Closed-form bounds for a C₂₃H₁₇ radical with four hexagons in the Hubbard model

The molecule is C₂₃H₁₇, with the SMILES [CH2]c1ccccc1C=Cc1cccc2cc3ccccc3cc12. Its 23 carbons, numbered in that order, have one π orbital each, and the 26 bonds are 1–2–…–23, 2–7, 10–23, 14–23 and 16–21. The Hamiltonian is H = −t Σ hᵢⱼ + U Σ nᵢ↑nᵢ↓, where hᵢⱼ = Σσ (c†ᵢσ cⱼσ + h.c.) hops along a bond. Here t = 1 and U = 4, so energies are in units of t.

We bracket E₀, the lowest energy of this finite lattice model with 23 π electrons, from the bond graph and its spectrum. Working figures are rounded, while bounds come from interval arithmetic.

Bounds are rounded outwards (lower ones down, upper ones up), and working figures to the nearest. Gaps and percentages come from the printed bounds, and a percentage after “at least” is rounded down.

The graph is bipartite, with the 12 atoms 1, 3, 5, 7, 9, 11, 13, 15, 17, 19, 21 and 23 on one sublattice and 11 on the other, so by Lieb's theorem the ground state has spin 1/2. Its adjacency matrix A has one zero eigenvalue, and the others are ±x, where y = x² solves y¹¹ − 26y¹⁰ + 289y⁹ − … − 154 = 0. So x = 2.4512, 2.2345, 2.0570, 1.6089, 1.4142, 1.3474, 1.2436, 1.0931, 1, 0.6886 and 0.3838. Dropping the repulsion gives E₀ ≥ −2Σx ≥ −31.045.

At half filling the repulsion equals 2Σ(nᵢ − 1)². Give each atom all of its repulsion and half of each hop. Its d neighbours act as one orbital with hopping √d/2, so that star's lowest energy is 1 − √(1 + d). With one of degree 1, 15 of degree 2 and seven of degree 3, E₀ ≥ −0.4143 − 15×0.7321 − 7×1.0000 = −18.3958.

Langer and Mattis's bound splits H − 23 by spin, into two copies of Tσ + Σsᵢ(nᵢσ − ½), where Tσ is one spin's hopping and sᵢ = 2nᵢ,−σ − 1 = ±1 is conserved. With s the diagonal matrix of those signs, each is at least −½tr√(A² + 1 − (As + sA)). Changing sign on one sublattice reverses only the last term, so by concavity it can be dropped:
E₀ ≥ 23 − tr√(A² + 1) ≈ 23 − 2(2.6473 + 2.4481 + 2.2872 + 1.8943 + 1.7320 + 1.6779 + 1.5958 + 1.4815 + 1.4142 + 1.2142 + 1.0711) − 1 = −16.9272, and the certified bound is E₀ ≥ −16.928.

For upper bounds, let the two spins fill the negative levels of −A with opposite staggered potentials ±Δ. At Δ = 1.5, with ω = √(x² + Δ²), each eigenvalue ±x contributes −x²/ω to the hopping energy and Δ/ω to the total staggered moment.

x | eigenvalues | ω | x²/ω | Δ/ω
2.4512 | 2 | 2.874 | 2.091 | 0.522
2.2345 | 2 | 2.691 | 1.855 | 0.557
2.0570 | 2 | 2.546 | 1.662 | 0.589
1.6089 | 2 | 2.200 | 1.177 | 0.682
1.4142 | 2 | 2.062 | 0.970 | 0.727
1.3474 | 2 | 2.016 | 0.901 | 0.744
1.2436 | 2 | 1.948 | 0.794 | 0.770
1.0931 | 2 | 1.856 | 0.644 | 0.808
1.0000 | 2 | 1.803 | 0.555 | 0.832
0.6886 | 2 | 1.651 | 0.287 | 0.909
0.3838 | 2 | 1.548 | 0.095 | 0.969
0.0000 | 1 | 1.500 | 0.000 | 1.000

The hopping energy is −22.062, and the moment per atom is m = 0.7486. Each atom's double occupancy is (1 − mᵢ²)/4, and uneven moments only lower the total, so this spin-density wave's repulsion is at most 23(1 − m²) ≈ 10.111, and E₀ ≤ −11.951. A self-consistent unrestricted determinant reaches −12.003, with |n↑ − n↓| = 0.88 (1), 0.78 (15), 0.77 (3, 6, 8, 9, 11, 13, 17, 20, 22), 0.76 (4, 5, 12, 18, 19), 0.68 (7, 10, 23) and 0.67 (2, 14, 16, 21) on the atoms in brackets.

A product of singlets puts the six-electron ground state on the hexagons {2, 3, 4, 5, 6, 7}, {10, 11, 12, 13, 14, 23} and {16, 17, 18, 19, 20, 21} (at most −3.6687 each) and the two-electron one on 8–9 (2 − √8 = −0.8284), and leaves one electron on each of atoms 1, 15 and 22. The other seven bonds average to zero, so E₀ ≤ −11.834.

With the unrestricted determinant, −16.928 ≤ E₀ ≤ −12.003, a gap of 41% of that state's binding energy from separate atoms. A matrix-product state of bond dimension 200 reaches −14.544, so at least 51% of that gap is on the upper side. Redoing the closed-form constructions at other U gives:

U | E₀ ≥ | ≤ spin-density wave | ≤ product of singlets | gap to the best of these
0.5 | −28.453 | −28.175 | −23.591 | 0.99%
1 | −26.162 | −25.313 | −21.364 | 3.4%
2 | −22.345 | −19.688 | −17.464 | 13%
8 | −10.963 | −6.353 | −6.616 | 66%
16 | −6.164 | −3.230 | −3.427 | 80%